The Hartree–Fock weight in quartet NaSi, from energy moments

NaSi has a bond of 2.71 Å, with z pointing from Na to Si. Ĥ is the Coulomb Hamiltonian of 5 electrons (20 more are frozen) in 8 orbitals: 7σ² 8σ¹ 3π² of Hartree–Fock (ROHF) in cc-pVTZ, and the 4 virtual combinations closest to the ANO-RCC-MB space. Its rounded integrals define a finite-basis problem, not the continuum one. Energies are in mEh, with totals counted from E(ROHF) = −450.747 Eh. The spin-averaged Fock levels are 7σ −478 (83% on Si), 8σ −79 (86% on Si), 3π −54 (91% on Si), 9σ 9 (93% on Na), 4π 72 (91% on Na) and 10σ 154 (75% on Na). Percentages are uncertified weights of orbitals on atoms and, below, of vectors in excitations i → a of the ROHF determinant (only the largest are listed).

ψ is the lowest of 144 ⁴A₂ states (in C₂v), with energy E₀. Bound w = |⟨Φ|ψ⟩|², for the ROHF determinant Φ, from its Lanczos coefficients a_k (diagonal) and b_k, which encode its energy moments, and a sharp floor under the second level. Bounds are rounded outwards. Widths are taken from the printed bounds; other table entries, intermediate steps and diagnostics use unrounded values.

As exceptions, (V/D)², the share of the variance and the share of the slack come from the printed numbers.

The second ⁴A₂ level (83% 8σ → 9σ), rounded down, is β = 84. A verified Cholesky factorization of Ĥ − β plus a rank-one term proves that only ψ lies below it (this step needs the whole matrix, and is not timed below). So w is Φ's whole weight below 84. These are the heaviest excitations in ψ, each with the norm V and mean energy D of its part of ĤΦ, and the first-order weight (V/D)² (all uncertified):
excitation | coupling V | energy D | (V/D)² | weight in ψ
8σ 3π → 9σ 4π | 17 | 407 | 0.0017 | 0.0032
8σ → 9σ | 0 | – | 0 | 0.0030
7σ 3π → 8σ 4π | 20 | 419 | 0.0023 | 0.0022
3π → 4π | 0 | – | 0 | 0.0022
7σ 8σ → 3π 4π | 18 | 438 | 0.0017 | 0.0017

Their V² make up 21% of the variance, b₁² = 70.07². With a₁ = 0, Cantelli's inequality gives w ≥ 84²/(84² + 70.07²) ≈ 0.589. Next, a₂ = 659.65, so the Ritz values are 329.825 ∓ √(329.825² + 70.07²) = −7.36 and 667.01. As E₀ is below the first, averaging (Ĥ − 667.01)² in Φ gives w ≤ (70.07² + 667.01²)/674.37² ≈ 0.990 (Gauss). For the other side, the pivots of the Lanczos matrix minus β start from d₁ = −84, with d₂ = 659.65 − 84 + 70.07²/84 = 634.1. Closing the chain with a* = β + b₂²/d₂ = 84 + 268.44²/634.1 = 197.6 makes β an eigenvalue, with the levels −14.7, 84 and 788 (Gauss–Radau) and the lowest eigenvector (1, −0.2092, 0.2646). No spectrum with these moments has less weight below β (Chebyshev–Markov–Stieltjes), so w ≥ 1/(1 + 0.2092² + 0.2646²) ≈ 0.897.

Repeating this for 10 steps (0.3 ms to find a_k and b_k), the lowest levels also enclose E₀ (Lehmann, Ritz). The last column uses the uncertified w = 0.97468:
k | a_k | b_k | d_k | a* | E₀ ≥ | E₀ ≤ | w ≥ | w ≤ | width/(1 − w)
1 | 0 | 70 | −84 | 26 | −58.5 | 0 | 0.589 | 1 | 16
2 | 660 | 268 | 634 | 198 | −14.7 | −7.3 | 0.897 | 0.990 | 3.7
3 | 831 | 510 | 633 | 494 | −11.0 | −8.4 | 0.946 | 0.985 | 1.5
4 | 1313 | 664 | 818 | 623 | −9.83 | −8.82 | 0.963 | 0.982 | 0.75
5 | 1472 | 753 | 850 | 752 | −9.46 | −8.99 | 0.9697 | 0.9795 | 0.39
6 | 1340 | 599 | 589 | 693 | −9.34 | −9.11 | 0.9723 | 0.9777 | 0.21
7 | 1145 | 490 | 452 | 614 | −9.287 | −9.194 | 0.9734 | 0.9762 | 0.11
8 | 1152 | 530 | 538 | 606 | −9.266 | −9.226 | 0.9740 | 0.9754 | 0.055
9 | 1653 | 916 | 1046 | 885 | −9.255 | −9.234 | 0.97437 | 0.97512 | 0.030
10 | 1549 | 648 | 664 | 717 | −9.2497 | −9.2401 | 0.97454 | 0.97494 | 0.016

At k = 3, 74% of the slack is in the lower bound, whose spectrum puts 0.044 at 84. The true second level has 0.0038, and the heaviest excited levels have 0.0038 at 84 (83% 8σ → 9σ), 0.0043 at 123 (80% 3π → 4π) and 0.0033 at 329 (38% 7σ → 9σ), uncertified. Lowering β to 37 or 9 would leave w ≥ 0.858 or 0.507. Knowing E₀ = −9.25 would give Eckart's w ≥ 84/93.25 ≈ 0.900, and Gordon's w ≤ 1/(1 + (9.25/70.07)²) ≈ 0.983, and then [0.963, 0.979] at k = 2, [0.9710, 0.9768] at k = 3 and [0.9732, 0.9758] at k = 4.

Varying Na–Si, with new orbitals each time:
Na–Si | b₁ | a₂ | b₂ | β | w ≥ (Cantelli) | w at k = 2 | w later | heaviest excitation
2.40 Å | 70 | 684 | 274 | 93 | 0.637 | [0.913, 0.990] | [0.9756, 0.9798] at k = 6 | 0.29% 8σ → 9σ
2.71 Å | 70 | 660 | 268 | 84 | 0.589 | [0.897, 0.990] | [0.9734, 0.9762] at k = 7 | 0.32% 8σ 3π → 9σ 4π
3.20 Å | 71 | 626 | 251 | 64 | 0.448 | [0.851, 0.988] | [0.9676, 0.9703] at k = 8 | 0.45% 8σ 3π → 9σ 4π
3.70 Å | 74 | 605 | 210 | 45 | 0.269 | [0.799, 0.986] | [0.9602, 0.9638] at k = 9 | 0.68% 8σ 3π → 9σ 4π
4.30 Å | 80 | 605 | 125 | 38 | 0.182 | [0.873, 0.984] | [0.9649, 0.9684] at k = 9 | 0.69% 8σ 3π → 9σ 4π

So w is lower at 3.70 Å than at any other value shown.